Building the Kantorovich potential of five electrons on 13 sites of a kagome lattice

A finite lattice model has five electrons, at most one per site. Along two unit vectors at 60°, the sites are A (1,0), B (3,0), C (1,1), D (2,1), E (3,1), F (4,1), G (1,2), H (3,2), J (0,3), K (1,3), L (2,3), M (3,3), P (1,4):

  A   B
   C D E F
    G   H
   J K L M
      P

The Coulomb pair energy 60/r is rounded to w = 60, 35, 30, 23, 20, 17, 17, 15, 14 at squared distances r² = 1, 3, 4, 7, 9, 12, 13, 16, 19. The mean occupations are ρ = A 0.9, B 0.8, C 0.6, D 0.5, E 0.4, F 0.4, G 0.4, H 0.2, J 0.2, K 0.2, L 0.2, M 0.1, P 0.1. A plan is a mixture of configurations (lists of occupied sites) with these means, and V is the least mean repulsion of any plan. No quantum state with these occupations has less.

The pair energies are
   B  C  D  E  F  G  H  J  K  L  M  P
A 30 60 35 23 17 30 17 23 20 17 14 15
B    35 60 60 35 30 30 20 23 23 20 17
C       60 30 20 60 23 35 30 23 17 20
D          60 30 60 35 30 35 30 23 23
E             60 35 60 23 30 35 30 23
F                23 60 17 23 30 35 20
G                   30 60 60 35 23 30
H                      23 35 60 60 30
J                         60 30 20 35
K                            60 30 60
L                               60 60
M                                  35

Given any potential u on the sites, call a configuration's repulsion minus its sum of u its net energy. If c is the lowest of the 1287 net energies, averaging gives V ≥ c + Σ u_i ρ_i. Start from the Fermi–Amaldi potential, 4/5 of Σ_{j≠i} w_ij ρ_j, rounded: u = A 99, B 121, C 146, D 165, E 152, F 108, G 146, H 131, J 113, K 126, L 116, M 98, P 96. The lowest are ADEJM, CDEJM, with c = 281 − 99 − 165 − 152 − 113 − 98 = −346, so V ≥ −346 + 635 = 289.

If every lowest configuration has at most k electrons in a set S, but ρ(S) > k, raising u on S by δ gains δ(ρ(S) − k), until a fuller configuration ties. Each step scans many sets for an S with a large gain. It lists the configurations that are lowest, then one that ties with them soonest and its present net energy.
1. S = ABCD has ρ = 2.8 but gets 2 from ADEJM, CDEJM. ABDHJ has 3 there, at 303 − 99 − 121 − 165 − 131 − 113 = −326, so δ = 20. Now u = (119, 141, 166, 185, 152, 108, 146, 131, 113, 126, 116, 98, 96), c = −386, V ≥ 305.
2. S = ABCDEG has ρ = 3.6 but gets 3 from ABDHJ, ADEJM, BCDHP, CDEJM. ACDEP has 4 there, at 349 − 119 − 166 − 185 − 152 − 96 = −369, so δ = 17. Now u = (136, 158, 183, 202, 169, 108, 163, 131, 113, 126, 116, 98, 96), c = −437, V ≥ 315.2.
3. S = ABCFGL has ρ = 3.3 but gets at most 2 from ABDHJ, ACDEP, ADEJM, BCDHP, CDEJM. ABDGH has 3 there, at 357 − 136 − 158 − 202 − 163 − 131 = −433, so δ = 4. Now u = (140, 162, 187, 202, 169, 112, 167, 131, 113, 126, 120, 98, 96), c = −445, V ≥ 320.4.
4. S = F has ρ = 0.4 but gets none from ABDGH, ABDHJ, ACDEL, ACDEP, BCDHP. ACDFL has 1 there, at 322 − 140 − 187 − 202 − 112 − 120 = −439, so δ = 6. Now u = (140, 162, 187, 202, 169, 118, 167, 131, 113, 126, 120, 98, 96), c = −445, V ≥ 322.8.
5. S = ABCEFGJ has ρ = 3.7 but gets at most 3 from ABDGH, ABDHJ, ACDEL, ACDEP, ACDFL, BCDFP, BCDHP. ABCEK has 4 there, at 341 − 140 − 162 − 187 − 169 − 126 = −443, so δ = 2. Now u = (142, 164, 189, 202, 171, 120, 169, 131, 115, 126, 120, 98, 96), c = −451, V ≥ 324.2.
6. S = AEFGJ has ρ = 2.3 but gets at most 2 from ABCEK, ABDGH, ABDHJ, ACDEL, ACDEP, ACDFL, BCDFP, BCEGM. ABEGM has 3 there, at 295 − 142 − 164 − 171 − 169 − 98 = −449, so δ = 2. Now u = (144, 164, 189, 202, 173, 122, 171, 131, 117, 126, 120, 98, 96), c = −455, V ≥ 324.8.
7. S = BF has ρ = 1.2 but gets at most 1 from ABCEK, ABDGH, ABDHJ, ABEGM, ABEGP, ACDEL, ACDEP, ACDFL, ADEGM, BCEGM. ABDFG has 2 there, at 350 − 144 − 164 − 202 − 122 − 171 = −453, so δ = 2. Now u = (144, 166, 189, 202, 173, 124, 171, 131, 117, 126, 120, 98, 96), c = −457, V ≥ 325.2.
8. S = ACGJ has ρ = 2.1 but gets at most 2 from ABCEK, ABDFG, ABDGH, ABDHJ, ABEGM, ABEGP, ACDFL, BCDFP, BCEGM. ABCGH has 3 there, at 345 − 144 − 166 − 189 − 171 − 131 = −456, so δ = 1. Now u = (145, 166, 190, 202, 173, 124, 172, 131, 118, 126, 120, 98, 96), c = −459, V ≥ 325.3.
9. S = ABCFJMP has ρ = 3.1 but gets at most 3 from ABCEK, ABCGH, ABDFG, ABDGH, ABDHJ, ABEGM, ABEGP, ACDFL, BCEGM. ABCFK has 4 there, at 293 − 145 − 166 − 190 − 124 − 126 = −458, so δ = 1. Now u = (146, 167, 191, 202, 173, 125, 172, 131, 119, 126, 120, 99, 97), c = −462, V ≥ 325.4.

The lowest configurations can now be mixed into ρ, and such a plan attains the bound:
probability | configuration | repulsion | sum of u
0.2 | ABCEK | 30 + 60 + 23 + 20 + 35 + 60 + 23 + 30 + 30 + 30 = 341 | 803
0.2 | ACDFL | 60 + 35 + 17 + 17 + 60 + 20 + 23 + 30 + 30 + 30 = 322 | 784
0.1 | ABCGH | 30 + 60 + 30 + 17 + 35 + 30 + 30 + 60 + 23 + 30 = 345 | 807
0.1 | ABDFG | 30 + 35 + 17 + 30 + 60 + 35 + 30 + 30 + 60 + 23 = 350 | 812
0.1 | ABDHJ | 30 + 35 + 17 + 23 + 60 + 30 + 20 + 35 + 30 + 23 = 303 | 765
0.1 | ABEGM | 30 + 23 + 30 + 14 + 60 + 30 + 20 + 35 + 30 + 23 = 295 | 757
0.1 | ABEGP | 30 + 23 + 30 + 15 + 60 + 30 + 17 + 35 + 23 + 30 = 293 | 755
0.1 | BCDFJ | 35 + 60 + 35 + 20 + 60 + 20 + 35 + 30 + 30 + 17 = 342 | 804
Hence V = 0.2·341 + 0.2·322 + 0.1·345 + 0.1·350 + 0.1·303 + 0.1·295 + 0.1·293 + 0.1·342 = 325.4, which is 70.91 below the mean field, Σ_{i<j} w_ij ρ_i ρ_j = 396.31. Relative to that 70.91, the gap was 51% initially, 14% after step 2, 1.7% after step 5, 0.28% after step 7 and 0.14% after step 8.